Lowest energy at 3 flux quanta per cell in a hexagonal lattice with plane group p3m1

A spinless charge in the infinite plane has H = (−i∇ − A)² + V, with

V = −0.1 C₁ + 0.05 C₂
C₁ = cos x + cos y + cos(x − y)
C₂ = sin 2x − sin 2y − sin(2x − 2y)

The coordinates are the phases bᵢ·r of the cell's reciprocal basis, so ∇² = ∂x² + ∂x∂y + ∂y², with energies in units of ħ²b₁²/2m. Reciprocal vectors G = (h, j) have integer entries, and |G|² = h² + hj + j². Lengths are in units of 1/b₁. The field B = curl A is uniform, and B times the cell's area is 2π × 3. Bound the bottom E₀ of the spectrum.

Bounds are rounded outwards (lower ones down, upper ones up) unless marked ≈, and the factors exp(−X/2) and √(1 − exp(−X)) below are rounded up. Percentages come from the printed numbers.

The cell's area is 4π²/√0.75, so B ≈ 0.41349667, and without V the Landau levels are (2n + 1)B. Term by term V ≥ −(0.1×3 + 0.05×3) = −0.45, and subdividing the cell proves V ≥ v = −0.301. Hence E₀ ≥ B + v ≥ 0.112. By the diamagnetic inequality, E₀ is also at least its value with no field, which plane waves put above −0.018. To mix the two, let K = (−i∇ − A)² ≥ B and write H = 0.8K + (0.2K + V). The bracket is at least the bottom of −0.2∇² + V, which plane waves put above −0.093. So E₀ ≥ 0.8B − 0.093 ≥ 0.237, better than either.

Let P project on the lowest Landau level. It turns a wave exp(iG·r) into exp(−X/2) times a unitary, with X = |G|²/2B. These are the waves of V and V²:

wave | G² | sum of coefficients' sizes ≤ | X | exp(−X/2) ≤
C₁ | 1 | 3 | 1.209 | 0.547
C₂ | 4 | 3 | 4.837 | 0.090
C₃ = sin x − sin y − sin(x − y) | 1 | 3 | 1.21 | 0.547
C₄ = cos(2x − y) + cos(x − 2y) + cos(x + y) | 3 | 3 | 3.628 | 0.164
C₅ = cos 2x + cos 2y + cos(2x − 2y) | 4 | 3 | 4.837 | 0.090
C₆ = sin(3x − 2y) − sin(3x − y) + sin(2x − 3y) − sin(2x + y) − sin(x − 3y) + sin(x + 2y) | 7 | 6 | 8.46 | 0.015
C₇ = sin 3x − sin 3y − sin(3x − 3y) | 9 | 3 | 10.9 | 0.005
C₈ = cos(4x − 2y) + cos(2x − 4y) + cos(2x + 2y) | 12 | 3 | 14.5 | 0.001
C₉ = cos 4x + cos 4y + cos(4x − 4y) | 16 | 3 | 19.3 | 0.001

So ‖PVP‖ ≤ 0.3×0.547 + 0.15×0.09 = 0.1776. Each wave leaks out of the level with amplitude √(1 − exp(−X)), so the squared coupling to higher levels is at most (0.3×0.838 + 0.15×0.997)² ≤ 0.1608. It's also at most ‖PV²P‖, and
V² = 0.01875 + 0.01 C₁ − 0.005 C₃ + 0.01 C₄ + 0.0025 C₅ + 0.005 C₆ − 0.005 C₇ + 0.0025 C₈ − 0.00125 C₉
makes that at most 0.01875 + 0.03×0.547 + 0.015×0.547 + 0.03×0.164 + 0.0075×0.09 + 0.03×0.015 + 0.015×0.005 + 0.0075×0.001 + 0.00375×0.001 ≤ 0.0495. The two blocks of H are at least B − 0.1776 ≥ 0.2358 and 3B + v ≥ 0.9394. The 2×2 matrix with that diagonal and squared coupling 0.0495 gives E₀ ≥ 0.171, which is no improvement. From above, the level's Gaussian state damps each wave by exp(−X). Centred at (0, 0)π, where C₁ ≈ 3.000 and C₂ ≈ 0, it gives E₀ ≤ 0.324.

The unitaries for (1, 0) and (0, 1) commute up to exp(±2πi × 1/3), so they reduce to 3×3 clock and shift matrices, times phases exp(iθ₁) and exp(iθ₂). Now let P keep N levels. At each θ, Ritz's method gives an upper bound. Any E < (2N + 1)B + v is a lower one if no eigenvalue falls below it on subtracting [PV²P − (PVP)²]/[(2N + 1)B + v − E] (Schur). The best state's energy is stationary in θ, so a grid of half-spacing δ misses it by at most ½Σ|V(G)|(|h| + |j|)²δ² ≈ 0.900δ², an allowance that the lower bounds include.

N | (2N + 1)B + v | E₀ ≥ | E₀ ≤ | width/(B − E₀) | allowance for θ | time
1 | 0.94 | 0.284 | 0.315 | 27% | 0.00034 | 0.3 s
2 | 1.77 | 0.2982 | 0.3074 | 8.1% | 3.8×10⁻⁵ | 0.5 s
4 | 3.42 | 0.30026 | 0.30107 | 0.72% | 4.2×10⁻⁶ | 0.6 s
8 | 6.73 | 0.300583 | 0.300654 | 0.063% | 4.2×10⁻⁶ | 1.0 s
20 | 16.65 | 0.3005914 | 0.3005957 | 0.0038% | 4.2×10⁻⁶ | 3.2 s

So 0.3005914 ≤ E₀ ≤ 0.3005957, and the lattice lowers the energy by between 0.1129009 and 0.1129053. The lowest level's upper bound alone finds 87% of the proved 0.1129009. At other fields:

flux quanta | B | E₀ | B − E₀
0 | 0 | [−0.018, −0.017] | [0.017, 0.018]
2 | 0.2757 | [0.189, 0.191] | [0.084, 0.087]
3 | 0.41349667 | [0.3005914, 0.3005957] | [0.1129009, 0.1129053]
6 | 0.82699 | [0.654, 0.655] | [0.171, 0.173]